Magnetization steps of spins 1 on a triangulated polyhedron with 14 vertices

All 14 sites have spin s = 1. H = Σ J Sᵢ·Sⱼ over 36 bonds:
J = 1 on the path 1–2–…–14, 1–4, 1–5, 2–4, 2–5, 2–6, 2–7, 3–7, 4–7, 4–8, 5–8, 5–9, 6–9, 6–11, 6–12, 7–12, 8–12, 8–14, 9–11, 9–14, 10–14, 11–13, 11–14, 12–14
Bound the lowest energy E(S) of each total spin. With M the total Sᶻ, which M are provably the ground state's in H − hM?

Bounds on E(S) are rounded outwards (lower ones down, upper ones up), and the largest ε is rounded up. Gaps, steps and percentages come from the printed numbers.

The polarized state has E(14) = 36×1 = 36. A magnon Σ uᵢS⁻ᵢ lowers this by ε if εuᵢ = Σⱼ J sⱼ(uᵢ − uⱼ). Here Σⱼ J sⱼ is 3 on {1,3,10,13} and 6 on {2,4…9,11,12,14}, which leads to ε(ε − 5)(ε − 7)²(ε − 8)(ε² − 8ε + 14)(ε² − 10ε + 20)(ε² − 12ε + 30)(ε³ − 15ε² + 62ε − 52) = 0. The largest ε is the top root of ε² − 12ε + 30, just under 8.4495. With each spin split into 2s spins 1/2, magnons are bosons whose hard cores and SᶻSᶻ repulsion (J > 0) only raise the energy, so E(14 − k) ≥ 36 − 8.4495k, and ε is the saturation field.

For S = 4, split H − 3M into solvable pieces and their symmetry images, whose minima add up to a lower bound. S(A) sums the spins on the sites A, and a ⊗ b → c gives the sizes of two spins and of their sum. M′ is a piece's own M:
  0.5 S₁·S₅ − 0.5M′ is least at 1 ⊗ 1 → 0: 0.5×(−2) − 0.5×0 = −1; likewise S₃·S₇, S₉·S₁₀ and S₁₂·S₁₃
  0.5 S₂·S(1,3) − M′ is least at 1 ⊗ 2 → 1: 0.5×(−3) − 1×1 = −2.5; likewise S₄·S(1,3), S₁₁·S(10,13) and S₁₄·S(10,13)
  0.25 S(2,5,6)² − 0.5M′ is least at spin 0: 0.25×0 − 0.5×0 = 0 [8 images]
  0.25 S(5,6,9)² − 0.5M′ is least at spin 0: 0.25×0 − 0.5×0 = 0; likewise S(5,8,9)², S(6,7,12)² and S(7,8,12)²
  0.25 S(1,2,4,5)² − 0.5M′ is least at spin 0: 0.25×0 − 0.5×0 = 0; likewise S(2,3,4,7)², S(9,10,11,14)² and S(11,12,13,14)²
Bonds in several pieces get their full J: 2×0.5 = 1 on 1–2, 1–5, 2–4, 2–5, 2–6, 5–6, 5–9 (and bonds equivalent by symmetry). The pieces' fields total 2×1 + 2×0.5 = 3 on 1, 3, 10, 13; 1 + 4×0.5 = 3 on 2, 4, 11, 14; 6×0.5 = 3 on 5…9, 12. Subtract the squares' s(s+1) terms, 26. The sum is −4×1 − 4×2.5 − 26 = −40, so at M = S, E(S) ≥ −40 + 3S.

A moment bound minimizes ⟨H⟩ requiring only ⟨O†O⟩ ≥ 0 for spin polynomials O of a given degree, and that S² acts as S(S+1) in the moments used. From degree 2 it also uses two facts about a sector's lowest state: ⟨[H, Sᵢ·Sⱼ×Sₖ]⟩ = 0, and ⟨[O, [H, O]]⟩ ≥ 0 for O = Σ c Sᵢ·Sⱼ. At S = 4 the sizes are 22 (<0.1 s) and 683 (1 s) moments. Certified bounds on E(S), with the pieces retuned for each S:
S | multiplets | magnons ≥ | pieces ≥ | degree 1 ≥ | degree 2 ≥ | trial ≤
13 | 13 | 27.550 | 27.000 | 11.910 | 27.376 | 27.551
12 | 91 | 19.101 | 18.000 | 4.812 | 19.592 | 19.964
11 | 441 | 10.651 | 9.500 | −1.648 | 12.495 | 12.945
10 | 1638 | 2.202 | 2.150 | −7.485 | 6.056 | 6.531
9 | 4914 | −6.248 | −4.341 | −12.707 | 0.270 | 0.798
8 | 12,285 | −14.697 | −10.783 | −17.316 | −4.865 | −4.292
7 | 26,091 | −23.147 | −16.500 | −21.315 | −9.357 | −8.740
6 | 47,619 | −31.596 | −21.334 | −24.697 | −13.208 | −12.556
5 | 75,075 | −40.046 | −25.000 | −27.449 | −16.403 | −15.717
4 | 102,102 | −48.495 | −28.000 | −29.553 | −18.924 | −18.247
3 | 118,482 | −56.945 | −31.000 | −30.998 | −20.760 | −20.062
2 | 113,841 | −65.394 | −33.000 | −31.771 | −21.898 | −21.197
1 | 83,097 | −73.844 | −33.500 | −31.861 | −22.344 | −21.624
0 | 30,537 | −82.293 | −33.500 | −30.923 | −22.132 | −21.411

Relative to the spectrum's width, about 36 + 21.624 = 57.624, the worst gaps to the trial energies are 106% for magnons (at S = 0), 21% for pieces (at S = 0), 27% for degree 1 (at S = 13) and 1.3% for degree 2 (at S = 0).

M = S is lowest wherever its trial energy − hS is below the lower bound − hS′ of every other spin S′. That proves these steps below saturation:
  M = 12 between h = 19.964 − 12.495 = 7.469 and 27.55 − 19.964 = 7.586
  M = 13 between h = 27.551 − 19.592 = 7.959 and 36 − 27.551 = 8.449
The widest of these, at 13/14 of the full M, spans 5.8% of the saturation field. The table leaves M = 0, 1, 2, 3, 4, 5, 6, 7, 8, 9, 10 and 11 undecided.